Kerr modes with frequency doubling on a star with three arms

The a are boson annihilation operators, with no limit on the numbers n = a†a. Enclose the lowest eigenvalue E₀ of
  (a) H = 6a₁†a₁ + a₂†a₂ + a₃†a₃ + a₄†a₄ + a₁†²a₁² + a₂†²a₂² + a₃†²a₃² + a₄†²a₄² − (4a₁ + 4a₂†²a₁ + 4a₃†²a₁ + 4a₄†²a₁ + h.c.)
  (b) H = 6a₃†a₃ + a₄†a₄ + 3a₁†²a₁² + 3a₂†²a₂² + 2a₃†²a₃² + 2a₄†²a₄² − (12a₂ + 12a₃ + 2a₄ + 6a₂†²a₁ + 3a₃†²a₁ + 6a₄†²a₁ + h.c.)
  (c) H = −8a₁†a₁ − 8a₂†a₂ − 8a₃†a₃ − 8a₄†a₄ + a₁†²a₁² + 3a₂†²a₂² + 3a₃†²a₃² + 3a₄†²a₄² − (12a₂ + 12a₃ + 12a₄ + a₂†²a₁ + a₃†²a₁ + a₄†²a₁ + h.c.)
  (d) H = −2a₁†a₁ − 8a₂†a₂ + 2a₃†a₃ − 8a₄†a₄ + a₁†²a₁² + 3a₂†²a₂² + a₃†²a₃² + 3a₄†²a₄² − (4a₂ + 4a₃ + 4a₄ + 2a₂†²a₁ + 2a₃†²a₁ + 2a₄†²a₁ + h.c.)

(a) With |A|² = A†A, put each term that changes the n's into a square:
  |4a₁ − a₂²|² = 16a₁†a₁ + a₂†²a₂² − (4a₂†²a₁ + h.c.)
  |4a₁ − a₃²|² = 16a₁†a₁ + a₃†²a₃² − (4a₃†²a₁ + h.c.)
  |4a₁ − a₄²|² = 16a₁†a₁ + a₄†²a₄² − (4a₄†²a₁ + h.c.)
  (4/5)|−5 + a₁|² = 20 + (4/5)a₁†a₁ − (4a₁ + h.c.)
Since a†²a² = n(n − 1), what is left is −20 and a function of each whole number n:
  n₁(n₁ − 1) − (214/5)n₁ ≥ −2398/5, at n₁ = 22
  n₂ ≥ 0, at n₂ = 0
  n₃ ≥ 0, at n₃ = 0
  n₄ ≥ 0, at n₄ = 0
The squares are nonnegative, so adding all this gives E₀ ≥ −2498/5 = −499.6.

For an upper bound, take coherent states with α = (4.6, 4.2, 4.2, 4.2), which replace each a and a† by its α. Then ⟨H⟩ = 6·21.16 + 17.64 + 17.64 + 17.64 + 447.7456 + 311.1696 + 311.1696 + 311.1696 − 8·4.6 − 8·81.144 − 8·81.144 − 8·81.144 = −423.1216.

Hence −499.6 ≤ E₀ ≤ −423.1216, a gap of 18% of the trial energy's depth below the vacuum (at 0).

(b) Take
  2|3a₁ − a₂²|² = 18a₁†a₁ + 2a₂†²a₂² − (6a₂†²a₁ + h.c.)
  (1/2)|3a₁ − 2a₃²|² = (9/2)a₁†a₁ + 2a₃†²a₃² − (3a₃†²a₁ + h.c.)
  2|3a₁ − a₄²|² = 18a₁†a₁ + 2a₄†²a₄² − (6a₄†²a₁ + h.c.)
  6|−2 + a₂|² = 24 + 6a₂†a₂ − (12a₂ + h.c.)
  6|−2 + a₃|² = 24 + 6a₃†a₃ − (12a₃ + h.c.)
  |−2 + a₄|² = 4 + a₄†a₄ − (2a₄ + h.c.)
What is left is −52 and
  3n₁(n₁ − 1) − (81/2)n₁ ≥ −315/2, at n₁ = 7
  n₂(n₂ − 1) − 6n₂ ≥ −12, at n₂ = 3
  nothing on site 3
  nothing on site 4
So E₀ ≥ −443/2 = −221.5.

For an upper bound, take coherent states with α = (2.4, 2.4, 2, 2.8). Then ⟨H⟩ = 6·4 + 7.84 + 3·33.1776 + 3·33.1776 + 2·16 + 2·61.4656 − 24·2.4 − 24·2 − 4·2.8 − 12·13.824 − 6·9.6 − 12·18.816 = −180.2432.

Hence −221.5 ≤ E₀ ≤ −180.2432, a gap of 23% of the trial energy's depth below the vacuum (at 0).

(c) Take
  (1/6)|3a₁ − 2a₂²|² = (3/2)a₁†a₁ + (2/3)a₂†²a₂² − (a₂†²a₁ + h.c.)
  (1/6)|3a₁ − 2a₃²|² = (3/2)a₁†a₁ + (2/3)a₃†²a₃² − (a₃†²a₁ + h.c.)
  (1/6)|3a₁ − 2a₄²|² = (3/2)a₁†a₁ + (2/3)a₄†²a₄² − (a₄†²a₁ + h.c.)
  6|−2 + a₂|² = 24 + 6a₂†a₂ − (12a₂ + h.c.)
  6|−2 + a₃|² = 24 + 6a₃†a₃ − (12a₃ + h.c.)
  6|−2 + a₄|² = 24 + 6a₄†a₄ − (12a₄ + h.c.)
What is left is −72 and
  n₁(n₁ − 1) − (25/2)n₁ ≥ −91/2, at n₁ = 7
  (7/3)n₂(n₂ − 1) − 14n₂ ≥ −28, at n₂ = 3
  (7/3)n₃(n₃ − 1) − 14n₃ ≥ −28, at n₃ = 3
  (7/3)n₄(n₄ − 1) − 14n₄ ≥ −28, at n₄ = 3
So E₀ ≥ −403/2 = −201.5.

For an upper bound, take coherent states with α = (2.4, 1.8, 1.8, 1.8). Then ⟨H⟩ = −8·5.76 − 8·3.24 − 8·3.24 − 8·3.24 + 33.1776 + 3·10.4976 + 3·10.4976 + 3·10.4976 − 24·1.8 − 24·1.8 − 24·1.8 − 2·7.776 − 2·7.776 − 2·7.776 = −172.44.

Hence −201.5 ≤ E₀ ≤ −172.44, a gap of 17% of the trial energy's depth below the vacuum (at 0).

(d) Take
  (1/3)|3a₁ − 2a₂²|² = 3a₁†a₁ + (4/3)a₂†²a₂² − (2a₂†²a₁ + h.c.)
  |2a₁ − a₃²|² = 4a₁†a₁ + a₃†²a₃² − (2a₃†²a₁ + h.c.)
  (1/3)|3a₁ − 2a₄²|² = 3a₁†a₁ + (4/3)a₄†²a₄² − (2a₄†²a₁ + h.c.)
  2|−2 + a₂|² = 8 + 2a₂†a₂ − (4a₂ + h.c.)
  2|−2 + a₃|² = 8 + 2a₃†a₃ − (4a₃ + h.c.)
  2|−2 + a₄|² = 8 + 2a₄†a₄ − (4a₄ + h.c.)
What is left is −24 and
  n₁(n₁ − 1) − 12n₁ ≥ −42, at n₁ = 6
  (5/3)n₂(n₂ − 1) − 10n₂ ≥ −20, at n₂ = 3
  nothing on site 3
  (5/3)n₄(n₄ − 1) − 10n₄ ≥ −20, at n₄ = 3
So E₀ ≥ −106.

For an upper bound, take coherent states with α = (2.4, 1.8, 2.2, 1.8). Then ⟨H⟩ = −2·5.76 − 8·3.24 + 2·4.84 − 8·3.24 + 33.1776 + 3·10.4976 + 23.4256 + 3·10.4976 − 8·1.8 − 8·2.2 − 8·1.8 − 4·7.776 − 4·11.616 − 4·7.776 = −89.1632.

Hence −106 ≤ E₀ ≤ −89.1632, a gap of 19% of the trial energy's depth below the vacuum (at 0).